Completing the square for a well between two plateaus

(a) A particle on the line has H = −d²/dx² + V with V = tanh⁴x + 4 tanh²x + tanh x (ħ²/2m = 1). E₀ is its lowest energy. Bound E₀ from below by factorizing H, and from above by a trial state.
(b) As in (a), with V = 2 tanh⁴x + 4 tanh²x + tanh x.
(c) As in (a), with V = 4 tanh⁴x + 4 tanh²x + tanh x.

Bounds are rounded outwards (lower ones down, upper ones up). Gaps, and the percentages by which bounds miss, come from the rounded numbers as printed.

(a) Put t = tanh x ∈ (−1, 1), so that t′ = 1 − t² and V = t⁴ + 4t² + t, which tends to 4 on the left and 6 on the right.

For real W(x), integrating ‖ψ′ + Wψ‖² by parts gives H = A†A + U, with A = d/dx + W and U = V + W′ − W². As A†A ≥ 0, E₀ ≥ inf U, and a number lies under U if the difference can be written with no negative term.

With W = at, U = t⁴ + (−a² − a + 4)t² + t + a, and inf U is largest near a = 1.44. For W = 3t/2,
  W′ = 3/2 − 3t²/2 and W² = 9t²/4
  U = t⁴ + t²/4 + t + 3/2
  U − 11/10 = t⁴ + t²/4 + t + 2/5 = (t² − 3/10)² + (17/20)(t + 10/17)² + 27/1700 ≥ 0
so E₀ ≥ 11/10 = 1.1.

With W = bt + a, U = t⁴ + (−b² − b + 4)t² + (1 − 2ab)t + b − a², and inf U is largest near a = 0.297 and b = 1.68. For W = 5t/3 + 3/10,
  W′ = 5/3 − 5t²/3 and W² = 25t²/9 + t + 9/100
  U = t⁴ − 4t²/9 + 473/300
  U − 61/40 = t⁴ − 4t²/9 + 31/600 = (t² − 2/9)² + 37/16200 ≥ 0
so E₀ ≥ 61/40 = 1.525.

Upper bound. The mean energy of any trial state is at least E₀. Take ψ = φ = e^(−3x/10) (sech x)^(9/5), so that ψ′/φ = −9t/5 − 3/10. Averaging over the normalized φ², (n + 18/5)⟨tⁿ⁺¹⟩ = n⟨tⁿ⁻¹⟩ − (3/5)⟨tⁿ⟩, so ⟨t⟩ = −1/6, ⟨t²⟩ = 11/46 and ⟨t⁴⟩ = 707/6072. Then
  kinetic = ⟨81t²/25 + 27t/25 + 9/100⟩ = 891/1150 − 9/50 + 9/100 = 63/92
  potential = ⟨t⁴ + 4t² + t⟩ = 707/6072 + 22/23 − 1/6 = 5503/6072
and E₀ ≤ 63/92 + 5503/6072 = 9661/6072 < 1.5911.

So 1.5250 ≤ E₀ ≤ 1.5911, a gap of 4.0% of the zero-point energy (1.65). Numerically (uncertified) E₀ ≈ 1.59012. On the same scale the lower bounds 1.1000 and 1.5250 miss it by 30% and 3.9%, and the upper by 0.059%. In the numerical state, and for the last W, ⟨A†A⟩ makes up 4% of E₀ − 61/40 and ⟨U − 61/40⟩ the other 96%.

(b) Put t = tanh x ∈ (−1, 1), so that t′ = 1 − t² and V = 2t⁴ + 4t² + t, which tends to 5 on the left and 7 on the right.

With W = at, U = 2t⁴ + (−a² − a + 4)t² + t + a, and inf U is largest near a = 1.55. For W = 3t/2,
  W′ = 3/2 − 3t²/2 and W² = 9t²/4
  U = 2t⁴ + t²/4 + t + 3/2
  U − 7/6 = 2t⁴ + t²/4 + t + 1/3 = 2(t² − 1/4)² + (5/4)(t + 2/5)² + 1/120 ≥ 0
so E₀ ≥ 7/6 > 1.1666.

Upper bound. Take ψ = φ = e^(−x/4) sech²x, so that ψ′/φ = −2t − 1/4. Averaging over the normalized φ², (n + 4)⟨tⁿ⁺¹⟩ = n⟨tⁿ⁻¹⟩ − (1/2)⟨tⁿ⟩, so ⟨t⟩ = −1/8, ⟨t²⟩ = 17/80 and ⟨t⁴⟩ = 61/640. Then
  kinetic = ⟨4t² + t + 1/16⟩ = 17/20 − 1/8 + 1/16 = 63/80
  potential = ⟨2t⁴ + 4t² + t⟩ = 61/320 + 17/20 − 1/8 = 293/320
and E₀ ≤ 63/80 + 293/320 = 109/64 < 1.7032.

So 1.1666 ≤ E₀ ≤ 1.7032, a gap of 30% of the zero-point energy (1.76). Numerically (uncertified) E₀ ≈ 1.69968. On the same scale the lower bound misses it by 30%, and the upper by 0.20%. In the numerical state, ⟨A†A⟩ makes up 15% of E₀ − 7/6 and ⟨U − 7/6⟩ the other 85%.

(c) Put t = tanh x ∈ (−1, 1), so that t′ = 1 − t² and V = 4t⁴ + 4t² + t, which tends to 7 on the left and 9 on the right.

With W = at, U = 4t⁴ + (−a² − a + 4)t² + t + a, and inf U is largest near a = 1.73. For W = 3t/2,
  W′ = 3/2 − 3t²/2 and W² = 9t²/4
  U = 4t⁴ + t²/4 + t + 3/2
  U − 37/30 = 4t⁴ + t²/4 + t + 4/15 = 4(t² − 1/8)² + (5/4)(t + 2/5)² + 1/240 ≥ 0
so E₀ ≥ 37/30 > 1.233.

With W = bt + a, U = 4t⁴ + (−b² − b + 4)t² + (1 − 2ab)t + b − a², and inf U is largest near a = 0.257 and b = 1.95. For W = 2t + 1/4,
  W′ = 2 − 2t² and W² = 4t² + t + 1/16
  U = 4t⁴ − 2t² + 31/16
  U − 27/16 = 4t⁴ − 2t² + 1/4 = 4(t² − 1/4)² ≥ 0
so E₀ ≥ 27/16 > 1.687.

Upper bound. Take ψ = φ = e^(−x/4) (sech x)^(9/4), so that ψ′/φ = −9t/4 − 1/4. Averaging over the normalized φ², (n + 9/2)⟨tⁿ⁺¹⟩ = n⟨tⁿ⁻¹⟩ − (1/2)⟨tⁿ⟩, so ⟨t⟩ = −1/9, ⟨t²⟩ = 19/99 and ⟨t⁴⟩ = 103/1287. Then
  kinetic = ⟨81t²/16 + 9t/8 + 1/16⟩ = 171/176 − 1/8 + 1/16 = 10/11
  potential = ⟨4t⁴ + 4t² + t⟩ = 412/1287 + 76/99 − 1/9 = 419/429
and E₀ ≤ 10/11 + 419/429 = 809/429 < 1.886.

So 1.687 ≤ E₀ ≤ 1.886, a gap of 10% of the zero-point energy (1.94). Numerically (uncertified) E₀ ≈ 1.8813. On the same scale the lower bounds 1.233 and 1.687 miss it by 33% and 10%, and the upper by 0.24%. In the numerical state, and for the last W, ⟨A†A⟩ makes up 5% of E₀ − 27/16 and ⟨U − 27/16⟩ the other 95%.